The order of the low levels of BeH₂⁴⁺ (isosceles triangle with apex angle 90°, R = 0.8 bohr)

Two electrons move in the continuum around fixed nuclei: H(1) and H(2) are each a distance R from Be, at an angle of 90°, where R = 0.8. In atomic units Ĥ = h₁ + h₂ + 1/r₁₂, with h = −∇²/2 − 1/r_H(1) − 4/r_Be − 1/r_H(2). Energies omit the nuclear repulsion, 2·4/0.8 + 1/1.131 ≈ 10.884. The point group is C2v, with H(1) at (0, 0.57, −0.38), Be at (0, 0, 0.19) and H(2) at (0, −0.57, −0.38). Levels are numbered 1¹A₁, 2¹A₁, … in each sector. How much of their order can be proved?

Bounds are rounded outwards (lower ones down, upper ones up). Gaps come from the printed numbers.

The states of h below −1.47 are counted by the eigenvalues above 1 of its Birman–Schwinger kernel. Expanding that in 1518 Sturmians, with a bound on the rest, shows that eigenvalue number 15 is at most 0.892, so there are only 14: 7×a₁ + 3×b₂ + 3×b₁ + a₂. Gaussian orbitals |i⟩ approximate those, and 3×b₂ + 3×b₁ + 6×a₁ + a₂ more allow for correlation. Bounds on their residuals prove h ≥ Σ eᵢ|i⟩⟨i| − 1.47(1 − P), where P projects on all 27. These are the main ones used below, with their radius about the centre of charge, their mean inverse distance from each kind of centre (which shows where they sit) and their e:

orbital | √⟨r²⟩ | ⟨1/r_H(1)⟩ | ⟨1/r_Be⟩ | e
1a₁ | 0.457 | 1.29 | 3.99 | −10.527
2a₁ | 0.989 | 1.38 | 1.38 | −4.443
1b₂ | 1.02 | 1.32 | 1.24 | −4.242
1b₁ | 1.11 | 0.93 | 1.19 | −3.725
3a₁ | 1.4 | 0.72 | 1.16 | −3.352

Without repulsion a configuration has its bare energy, the sum of its e. A state with an electron outside P is only known to lie above −10.527 − 1.47 = −11.997, a ceiling on every bound from these orbitals. Bazley's projection restores part of the repulsion: by Cauchy–Schwarz, 1/r₁₂ is at least the operator that is (Q r₁₂ Q)⁻¹ on a set Q of configurations and 0 elsewhere, so that replacement lowers every level. Here Q holds all 729 products, and the true Ĥ in the same space gives upper bounds (11 s). Each gap is relative to the level's distance below the one-electron ion at −10.525.

level | leading configuration (uncertified) | its bare energy | lower | upper | gap
1¹A₁ | (1a₁)² 98% | −10.527 − 10.527 = −21.054 | −18.850 | −18.693 | 1.9%
1³A₁ | 1a₁ 2a₁ 98% | −10.527 − 4.443 = −14.970 | −13.959 | −13.942 | 0.50%
2¹A₁ | 1a₁ 2a₁ 95% | −10.527 − 4.443 = −14.970 | −13.752 | −13.685 | 2.1%
1³B₂ | 1a₁ 1b₂ 98% | −10.527 − 4.242 = −14.769 | −13.740 | −13.724 | 0.50%
1¹B₂ | 1a₁ 1b₂ 96% | −10.527 − 4.242 = −14.769 | −13.602 | −13.556 | 1.5%
1³B₁ | 1a₁ 1b₁ 97% | −10.527 − 3.725 = −14.252 | −13.268 | −13.253 | 0.55%
1¹B₁ | 1a₁ 1b₁ 95% | −10.527 − 3.725 = −14.252 | −13.156 | −13.121 | 1.3%
2³A₁ | 1a₁ 3a₁ 97% | −10.527 − 3.352 = −13.879 | −13.028 | −13.017 | 0.44%
3¹A₁ | 1a₁ 3a₁ 94% | −10.527 − 3.352 = −13.879 | −12.912 | −12.877 | 1.5%

The same calculation puts every other level at −12.023 or above, so exactly 5·1 + 4·3 = 17 states lie lower, counting each level's spin and spatial degeneracy. The proved order is 1¹A₁ < 1³A₁ < {2¹A₁, 1³B₂} < 1¹B₂ < 1³B₁ < 1¹B₁ < 2³A₁ < 3¹A₁, with overlapping enclosures in braces.

Separate Temple–Lehmann bounds with correlated Gaussians narrow 1¹A₁ to [−18.7020346, −18.7020100], 1³A₁ to [−13.946147, −13.945902], 2¹A₁ to [−13.69656, −13.69613], 1³B₂ to [−13.7272000, −13.7271087] and 3¹A₁ to [−12.88220, −12.88143]. That sharpens the order to 1¹A₁ < 1³A₁ < 1³B₂ < 2¹A₁ < 1¹B₂ < 1³B₁ < 1¹B₁ < 2³A₁ < 3¹A₁.

Where one configuration makes up at least half of both a triplet and a singlet of the same symmetry, the best of these enclosures test Hund's rule. The means are those of the pure configuration in each spin:

configuration | levels | ⟨r₁₂⟩ | ⟨1/r₁₂⟩ | singlet − triplet | lower level
1a₁ 2a₁ | 1³A₁, 2¹A₁ | 1.10, 1.01 | 1.06, 1.38 | [0.249342, 0.250017] | triplet
1a₁ 1b₂ | 1³B₂, 1¹B₂ | 1.09, 0.988 | 1.08, 1.31 | [0.1251087, 0.1712000] | triplet
1a₁ 1b₁ | 1³B₁, 1¹B₁ | 1.14, 1.05 | 1.05, 1.25 | [0.097, 0.147] | triplet
1a₁ 3a₁ | 2³A₁, 3¹A₁ | 1.32, 1.28 | 0.899, 1.10 | [0.13480, 0.14657] | triplet